Ground-state bootstrap of a triangle of quartic oscillators

On the whole of ℝ³, with ħ = 1, H = ½(p_x² + p_y² + p_z²) + V and
  V = (x² + y² + z²) + 0.25(x⁴ + y⁴ + z⁴) + 0.5[(x − y)⁴ + (y − z)⁴] + (x² − z²)².
Bound the ground energy E₀ on both sides.

Bounds, including derived ones, are rounded outwards (lower ones down, upper ones up). Widths and growth factors come from the printed numbers, and keep two significant digits.

Expanded, V = 1.75x⁴ − 2x³y + 3x²y² − 2x²z² − 2xy³ + 1.25y⁴ − 2y³z + 3y²z² − 2yz³ + 1.75z⁴ + x² + y² + z². The ground state is invariant under (x, y, z) → (−x, −y, −z) and (x, z) → (z, x). The partial derivatives of V are
  V_x = 7x³ − 6x²y + 6xy² − 4xz² − 2y³ + 2x
  V_y = −2x³ + 6x²y − 6xy² + 5y³ − 6y²z + 6yz² − 2z³ + 2y
  V_z = −4x²z − 2y³ + 6y²z − 6yz² + 7z³ + 2z
Stationarity, ⟨[H, O]⟩ = 0, gives
  O = xp_x: ⟨p_x²⟩ = 7⟨x⁴⟩ − 6⟨x³y⟩ + 6⟨x²y²⟩ − 4⟨x²z²⟩ − 2⟨xy³⟩ + 2⟨x²⟩
  O = yp_y: ⟨p_y²⟩ = −2⟨x³y⟩ + 6⟨x²y²⟩ − 6⟨xy³⟩ + 5⟨y⁴⟩ − 6⟨y³z⟩ + 6⟨y²z²⟩ − 2⟨yz³⟩ + 2⟨y²⟩
  O = xp_y − yp_x: −2⟨x⁴⟩ − ⟨x³y⟩ − ⟨xy³⟩ − 6⟨xy²z⟩ + 10⟨xyz²⟩ − 2⟨xz³⟩ + 2⟨y⁴⟩ = 0
  O = yp_z − zp_y: 2⟨x³z⟩ − 10⟨x²yz⟩ + 6⟨xy²z⟩ − 2⟨y⁴⟩ + ⟨y³z⟩ + ⟨yz³⟩ + 2⟨z⁴⟩ = 0
So E₀ = ⟨ε⟩, with ε = 5.25x⁴ − 6x³y + 9x²y² − 6x²z² − 6xy³ + 3.75y⁴ − 6y³z + 9y²z² − 6yz³ + 5.25z⁴ + 2x² + 2y² + 2z².

Every state has ⟨O†O⟩ ≥ 0, and the ground state also has ⟨O†[H, O]⟩ ≥ 0, as O cannot lower its energy. For O = ∂_x + W, with a polynomial W, these are ⟨P⟩ ≥ 0 and ⟨N⟩ ≥ 0, where
  P = xV_x + W² − W_x, N = ½V_xx − 2WV_x + 0.5|∇W|², and likewise in the other variables.

From below:
  O = ∂_x + 1.8x − 0.2y: P₁ = 7x⁴ − 6x³y + 6x²y² − 4x²z² − 2xy³ + 5.24x² − 0.72xy + 0.04y² − 1.8
  O = ∂_y − 0.2x + 2.1y − 0.2z: P₂ = −2x³y + 6x²y² − 6xy³ + 5y⁴ − 6y³z + 6y²z² − 2yz³ + 0.04x² − 0.84xy + 0.08xz + 6.41y² − 0.84yz + 0.04z² − 2.1
  O = ∂_z − 0.2y + 1.8z: P₃ = −4x²z² − 2y³z + 6y²z² − 6yz³ + 7z⁴ + 0.04y² − 0.72yz + 5.24z² − 1.8
  ε − 0.5P₁ − 0.5P₂ − 0.5P₃ = 1.75x⁴ − 2x³y + 3x²y² − 2x²z² − 2xy³ + 1.25y⁴ − 2y³z + 3y²z² − 2yz³ + 1.75z⁴ − 0.64x² + 0.78xy − 0.04xz − 1.245y² + 0.78yz − 0.64z² + 2.85
This equals 2.37 + vᵀGv, where the positive pivots of G's Gaussian elimination show that it is a sum of squares:
  v = (z², yz, y², xz, xy, x², 1), G = [1.75, −1, 0.5, 0, 0.27, −1.2, −0.32; −1, 2, −1, −0.27, −0.21, 0.27, 0.39; 0.5, −1, 1.25, 0.21, −1, 0.5, −0.6225; 0, −0.27, 0.21, 0.4, −0.27, 0, −0.02; 0.27, −0.21, −1, −0.27, 2, −1, 0.39; −1.2, 0.27, 0.5, 0, −1, 1.75, −0.32; −0.32, 0.39, −0.6225, −0.02, 0.39, −0.32, 0.48], pivots ≈ 1.8, 1.4, 0.75, 0.34, 0.24, 0.20, 0.018
Hence E₀ ≥ 2.37.

From above:
  O = ∂_x + 3.3x − 0.1y: N₄ = −46.2x⁴ + 41x³y − 40.8x²y² + 26.4x²z² + 14.4xy³ − 0.8xyz² − 0.4y⁴ − 2.7x² − 5.6xy + 3y² − 2z² + 6.45
  O = ∂_y − 0.1x + 3.2y − 0.1z: N₅ = −0.4x⁴ + 14x³y − 0.4x³z − 39.6x²y² + 1.2x²yz + 39.4xy³ − 2.4xy²z + 1.2xyz² − 0.4xz³ − 32y⁴ + 39.4y³z − 39.6y²z² + 14yz³ − 0.4z⁴ + 3x² − 5.6xy − 5.3y² − 5.6yz + 3z² + 6.13
  O = ∂_z − 0.1y + 3.3z: N₆ = −0.8x²yz + 26.4x²z² − 0.4y⁴ + 14.4y³z − 40.8y²z² + 41yz³ − 46.2z⁴ − 2x² + 3y² − 5.6yz − 2.7z² + 6.45
  −ε − 0.19N₄ − 0.17N₅ − 0.19N₆ = 3.596x⁴ − 4.17x³y + 0.068x³z + 5.484x²y² − 0.052x²yz − 4.032x²z² − 3.434xy³ + 0.408xy²z − 0.052xyz² + 0.068xz³ + 1.842y⁴ − 3.434y³z + 5.484y²z² − 4.17yz³ + 3.596z⁴ − 1.617x² + 2.016xy − 2.239y² + 2.016yz − 1.617z² − 3.4931
This equals −4.4 + vᵀGv:
  v = (z², yz, y², xz, xy, x², 1), G = [3.596, −2.085, 1.07, 0.034, 0.09, −2.05, −0.8085; −2.085, 3.344, −1.717, −0.116, 0.14, 0.09, 1.008; 1.07, −1.717, 1.842, 0.064, −1.717, 1.07, −1.1195; 0.034, −0.116, 0.064, 0.068, −0.116, 0.034, 0; 0.09, 0.14, −1.717, −0.116, 3.344, −2.085, 1.008; −2.05, 0.09, 1.07, 0.034, −2.085, 3.596, −0.8085; −0.8085, 1.008, −1.1195, 0, 1.008, −0.8085, 0.9069], pivots ≈ 3.6, 2.1, 0.96, 0.063, 0.35, 0.56, 0.042
Hence E₀ ≤ 4.4.

Give weight 1 to x, y and z and weight 2 to each momentum. Both conditions, for all O up to a total weight, and stationarity, for products of two such O, form a semidefinite program in the moments. Its least and greatest ⟨H⟩ bound E₀, and its duals are checked exactly. The width between the bounds is relative to the zero-point energy, E₀ − min V ≈ 3.10.

constraints | free moments | lower | upper | width | seconds
⟨V⟩ with position moments only | 13 | 0 | none | — | 0.03
weight 2, without ⟨O†[H, O]⟩ ≥ 0 | 12 | 2.54 | none | — | 0.04
weight 2 (13 operators) | 12 | 2.54 | 4.16 | 0.52 | 0.07
weight 3 (32 operators) | 32 | 3.0926 | 3.141 | 0.016 | 0.2
weight 4 (71 operators) | 65 | 3.096163 | 3.09669 | 1.7×10⁻⁴ | 0.9
weight 5 (140 operators) | 129 | 3.09619054 | 3.09619125 | 2.3×10⁻⁷ | 8

Trial states give E₀ ≤ 3.181 (Hartree product) and E₀ ≤ 3.09619064 (24 oscillator states a variable). The bootstrap's upper bound passes the first at weight 3.

With constraints left out at weight 4, each bound's distance from the opposite end of the best interval, [3.09619054, 3.09619064], grows by the factor in brackets:

restriction | lower | upper
momenta appear in no product | 3.085 (×400) | 3.91 (×1600)
no product of two momenta | 3.09598 (×7.6) | 3.09677 (×1.2)
no O above weight 2 mixes variables | 3.003 (×3400) | 3.31 (×430)
no O above weight 2 mixes three variables | 3.096154 (×1.3) | 3.09679 (×1.2)
⟨O†O⟩ only without momenta | 2.87 (×8200) | 3.159 (×130)

The same constraints bound other means. The further columns are uncertified.

mean of | certified at weight 4 | a loose optimum at weight 2, without ⟨O†[H, O]⟩ ≥ 0 | Hartree product state
x² | [0.21359, 0.21383] | 0.28 | 0.20
y² | [0.21177, 0.21193] | 0.25 | 0.19
xy | [0.03557, 0.03568] | 0.034 | 0 within 10⁻⁴
xz | [0.01023, 0.01031] | 0.0073 | 0 within 10⁻⁴
x⁴ | [0.12771, 0.12783] | 0.11 | 0.11
p_x² | [1.22201, 1.22251] | 0.91 | 1.26

The covariance of x and y is in [0.03557, 0.03568], so they are correlated. The variance of y is at least 0.211, so the dipole sum rule makes its polarizability at least 4 × 0.211² ≥ 0.178. The harmonic approximation min V + ½Σω, with min V ≈ 0 and ω ≈ 1.41, 1.41, 1.41, gives 2.115, which is provably too low.